A quadrilateral in the magnetic field B = 1.5

The vertices are (0, 0), (1, 0), (6, 1) and (2, 5). Bound the lowest eigenvalue λ₁ of the continuum (−i∇ − A)², with curl A = B and hard walls.

Bounds, including that on |A|, are rounded outwards (lower ones down, upper ones up). Percentages come from the printed bounds.

The flux is 1.5×14.5/2π = 3.46 quanta. Take A = B(−0.5y + 0.9, 0.5x − 1.4).

corner | A/B | squared
(0, 0) | (0.9, −1.4) | 2.77
(1, 0) | (0.9, −0.9) | 1.62
(6, 1) | (0.4, 1.6) | 2.72
(2, 5) | (−1.6, −0.4) | 2.72

So |A| ≤ 1.67B, and by the triangle inequality no √λₙ moves faster than 1.67 per unit of B. If the bound so carried for level n exceeds Ritz value n − 1, Lehmann–Goerisch restores tight lower bounds below n. Each step thus spends at least one level. At B = 0, where Lehmann–Goerisch starts the chain from Liu's bound on a higher level, 1.5676 ≤ λ₁ ≤ 1.5677. Each row carries one bound to the next field, checks it against the Ritz value below it, and encloses λ₁ there.

at the old B | new B | carried bound | Ritz | λ₁
λ₃₀ ≥ 31.08 | 0.01 | (√31.08 − 0.0167)² ≥ 30.89 | λ₂₉ ≤ 30.29 | 1.567 to 1.568
λ₂₇ ≥ 29.18 | 0.02 | (√29.18 − 0.0167)² ≥ 28.99 | λ₂₆ ≤ 27.97 | 1.567 to 1.568
λ₂₅ ≥ 27.13 | 0.03 | (√27.13 − 0.0167)² ≥ 26.95 | λ₂₄ ≤ 26.21 | 1.567 to 1.568
λ₂₄ ≥ 25.76 | 0.04 | (√25.76 − 0.0167)² ≥ 25.59 | λ₂₃ ≤ 25.11 | 1.567 to 1.568
λ₂₃ ≥ 24.48 | 0.05 | (√24.48 − 0.0167)² ≥ 24.31 | λ₂₂ ≤ 23.96 | 1.568 to 1.569
λ₂₂ ≥ 23.54 | 0.06 | (√23.54 − 0.0167)² ≥ 23.37 | λ₂₁ ≤ 22.86 | 1.568 to 1.569
λ₂₀ ≥ 22.44 | 0.13 | (√22.44 − 0.1169)² ≥ 21.34 | λ₁₉ ≤ 21.03 | 1.571 to 1.572
λ₁₉ ≥ 20.82 | 0.14 | (√20.82 − 0.0167)² ≥ 20.66 | λ₁₈ ≤ 20.37 | 1.571 to 1.572
λ₁₈ ≥ 20.07 | 0.17 | (√20.07 − 0.0501)² ≥ 19.62 | λ₁₇ ≤ 19.39 | 1.573 to 1.574
λ₁₇ ≥ 19.19 | 0.21 | (√19.19 − 0.0668)² ≥ 18.60 | λ₁₆ ≤ 18.44 | 1.576 to 1.577
λ₁₆ ≥ 18.28 | 0.3 | (√18.28 − 0.1503)² ≥ 17.01 | λ₁₅ ≤ 16.92 | 1.585 to 1.586
λ₁₅ ≥ 16.77 | 0.36 | (√16.77 − 0.1002)² ≥ 15.95 | λ₁₄ ≤ 15.78 | 1.593 to 1.594
λ₁₄ ≥ 15.70 | 0.4 | (√15.70 − 0.0668)² ≥ 15.17 | λ₁₃ ≤ 15.05 | 1.599 to 1.600
λ₁₃ ≥ 14.95 | 0.43 | (√14.95 − 0.0501)² ≥ 14.56 | λ₁₂ ≤ 14.39 | 1.604 to 1.605
λ₁₂ ≥ 14.32 | 0.47 | (√14.32 − 0.0668)² ≥ 13.81 | λ₁₁ ≤ 13.68 | 1.611 to 1.612
λ₁₁ ≥ 13.64 | 0.61 | (√13.64 − 0.2338)² ≥ 11.96 | λ₁₀ ≤ 11.90 | 1.641 to 1.642
λ₁₀ ≥ 11.85 | 0.73 | (√11.85 − 0.2004)² ≥ 10.51 | λ₉ ≤ 10.38 | 1.673 to 1.674
λ₉ ≥ 10.35 | 0.76 | (√10.35 − 0.0501)² ≥ 10.03 | λ₈ ≤ 9.908 | 1.682 to 1.683
λ₈ ≥ 9.895 | 0.78 | (√9.895 − 0.0334)² ≥ 9.685 | λ₇ ≤ 9.563 | 1.688 to 1.689
λ₇ ≥ 9.557 | 0.96 | (√9.557 − 0.3006)² ≥ 7.788 | λ₆ ≤ 7.684 | 1.749 to 1.750
λ₆ ≥ 7.677 | 1.11 | (√7.677 − 0.2505)² ≥ 6.351 | λ₅ ≤ 6.275 | 1.809 to 1.810
λ₅ ≥ 6.271 | 1.14 | (√6.271 − 0.0501)² ≥ 6.022 | λ₄ ≤ 5.950 | 1.822 to 1.823
λ₄ ≥ 5.946 | 1.35 | (√5.946 − 0.3507)² ≥ 4.358 | λ₃ ≤ 4.296 | 1.921 to 1.922
λ₃ ≥ 4.293 | 1.5 | (√4.293 − 0.2505)² ≥ 3.317 | λ₂ ≤ 3.045 | 2.00050 to 2.00051

After 24 steps with 571 quintic functions (7.6 s), 2.00050 ≤ λ₁ ≤ 2.00051, a width of 0.0023% of the magnetic shift, which is about 2.00051 − 1.5676 = 0.43291. Also 3.044 ≤ λ₂ ≤ 3.045. The Landau bound λ₁ ≥ B reaches 75% of λ₁, and the diamagnetic bound, which is the field-free 1.5676, reaches 78%. Uncertified, the field-free state has the position covariance C ≈ [0.472, 0.010; 0.010, 0.416], so its shift B² det C/tr C ≈ 0.497 in the best linear gauge is 1.15 times the true one.